How much charge puts NLi⁹⁺'s 1sσ level at −625/18?

An electron in ℝ³ has H = −½Δ − λ(7/r_A + 3/r_B) in atomic units, with A and B fixed 0.12 apart. 1sσ is the lowest level with axial angular momentum 0. We enclose the coupling λ at which its energy is −625/18.

Bounds are rounded outwards (lower ones down, upper ones up), and the denominator ⟨P·WP⟩ is rounded down. Gaps come from the printed bounds.

Put ξ = (r_A+r_B)/0.12, η = (r_B−r_A)/0.12 and ψ = e^(−0.5ξ)P(ξ,η). Times 2r_Ar_B, the equation becomes LP = λWP, with W = 1.2ξ + 0.48η ≥ 0.72 and
LP = −(ξ²−1)(P_ξξ − P_ξ) − 2ξ(P_ξ − 0.5P) − (1−η²)(P_ηη − 0.25P) + 2ηP_η.
L is symmetric for the weight e^(−ξ), under which ξ and η are independent, with ⟨ξ⟩ = 2, ⟨ξ²⟩ = 5, ⟨ξ³⟩ = 16, ⟨ξ⁴⟩ = 65, ⟨η²⟩ = 1/3, ⟨η⁴⟩ = 1/5, ⟨η⁶⟩ = 1/7 and ⟨η⁸⟩ = 1/9.

λ is the lowest eigenvalue of this problem, and Temple's bound needs a floor ρ under the second. The values of 1/λ are the eigenvalues of the attraction relative to −½Δ + 625/18. For one charge Z they are (3/25)Z times 1 (once), 1/2, 1/3, …, from hydrogen's levels at m = 0. By Weyl's inequality, the sum's second is at most A's second plus B's first. So 1/λ₂ ≤ (21/25)(1/2) + (9/25)(1), and ρ = 50/39 will do. Adding the two top ones already gives λ ≥ 5/6.

L acts as
L(1) = 0.25 + ξ − 0.25η²,
L(η) = 2.25η + ξη − 0.25η³,
L(η²) = −2 + 6.25η² + ξη² − 0.25η⁴,
L(ξ) = −1 − 1.75ξ + 2ξ² − 0.25ξη²,
so P = 49 + ξ + 11η + 3η² has LP = 5.25 + 47.25ξ + 24.75η + 2ξ² + 11ξη + 6.5η² + 2.75ξη² − 2.75η³ − 0.75η⁴ and WP = 58.8ξ + 23.52η + 1.2ξ² + 13.68ξη + 5.28η² + 3.6ξη² + 1.44η³.
Then ⟨P·LP⟩/⟨P·WP⟩ ≈ 6135.762/6903.776, the mean, is between 0.88875 and 0.88876, so λ ≤ 0.88876. The residual f = LP − 0.89WP is
5.25 − 5.082ξ + 3.8172η + 0.932ξ² − 1.1752ξη + 1.8008η² − 0.454ξη² − 4.0316η³ − 0.75η⁴.
Averaged over η, f² is about 33.639 − 60.852ξ + 38.492ξ² − 9.7549ξ³ + 0.86862ξ⁴, and its exact coefficients give ⟨f²⟩ ≤ 4.78. The variance is at most ⟨f²/W⟩/⟨P·WP⟩, and W ≥ 0.72 puts that under 4.78/(0.72×6903.776) ≤ 0.000962. Temple's bound, mean − variance/(ρ − mean), is λ ≥ 0.88875 − 0.000962/(50/39 − 0.88876) ≥ 0.8863.

Goerisch's device recovers what W ≥ 0.72 wastes: for any polynomial w, ⟨f²/W⟩ ≤ 2⟨fw⟩ − ⟨Ww²⟩ + ⟨(f−Ww)²⟩/0.72. From 6.64 at w = 0, the best w of degrees (0,1) in ξ and η gives 5.83 (λ ≥ 0.88660), (1,2) gives 3.18 (λ ≥ 0.88757), (1,4) gives 2.87 (λ ≥ 0.88769), (2,6) gives 1.70 (λ ≥ 0.88812) and (4,8) gives 1.21 (λ ≥ 0.88830).

At w = 0, dropping any term but the 49 from 49 + ξ + 11η + 3η² leaves [0.802, 0.902] without 11η, [0.872, 0.890] without 3η² and [0.8823, 0.8892] without ξ.

Lehmann's method maximizes Temple's bound over all P of given degrees in ξ and η, still with ρ = 50/39. The small w has the same degrees as P, and the large w, which the gap refers to, one more in ξ and two more in η. Each row raises whichever degree turns out to help more.
degrees | λ ≥ (small w) | λ ≥ (large w) | λ ≤ | gap/λ | time
(0,0) | 0.796 | 0.857 | 0.903 | 5.2% | 1 ms
(0,1) | 0.8711 | 0.8817 | 0.8899 | 0.92% | 2 ms
(0,2) | 0.8842 | 0.8867 | 0.8892 | 0.28% | 3 ms
(1,2) | 0.88765 | 0.88817 | 0.88872 | 0.062% | 8 ms
(2,2) | 0.88827 | 0.88848 | 0.88868 | 0.023% | 20 ms
(3,2) | 0.88842 | 0.88856 | 0.88868 | 0.014% | 20 ms
(3,3) | 0.888597 | 0.888628 | 0.888669 | 0.0046% | 40 ms
(4,3) | 0.888641 | 0.888652 | 0.888668 | 0.0018% | 70 ms
(5,3) | 0.8886563 | 0.8886611 | 0.8886672 | 0.00069% | 90 ms

By scaling, charges 7 and 3 at the distance 0.12λ have the energy (−625/18)/λ². By the virial theorem, distance times energy falls as they part, so NLi⁹⁺ at 0.12 has 1sσ below (−625/18)/0.888668 ≤ −39.07.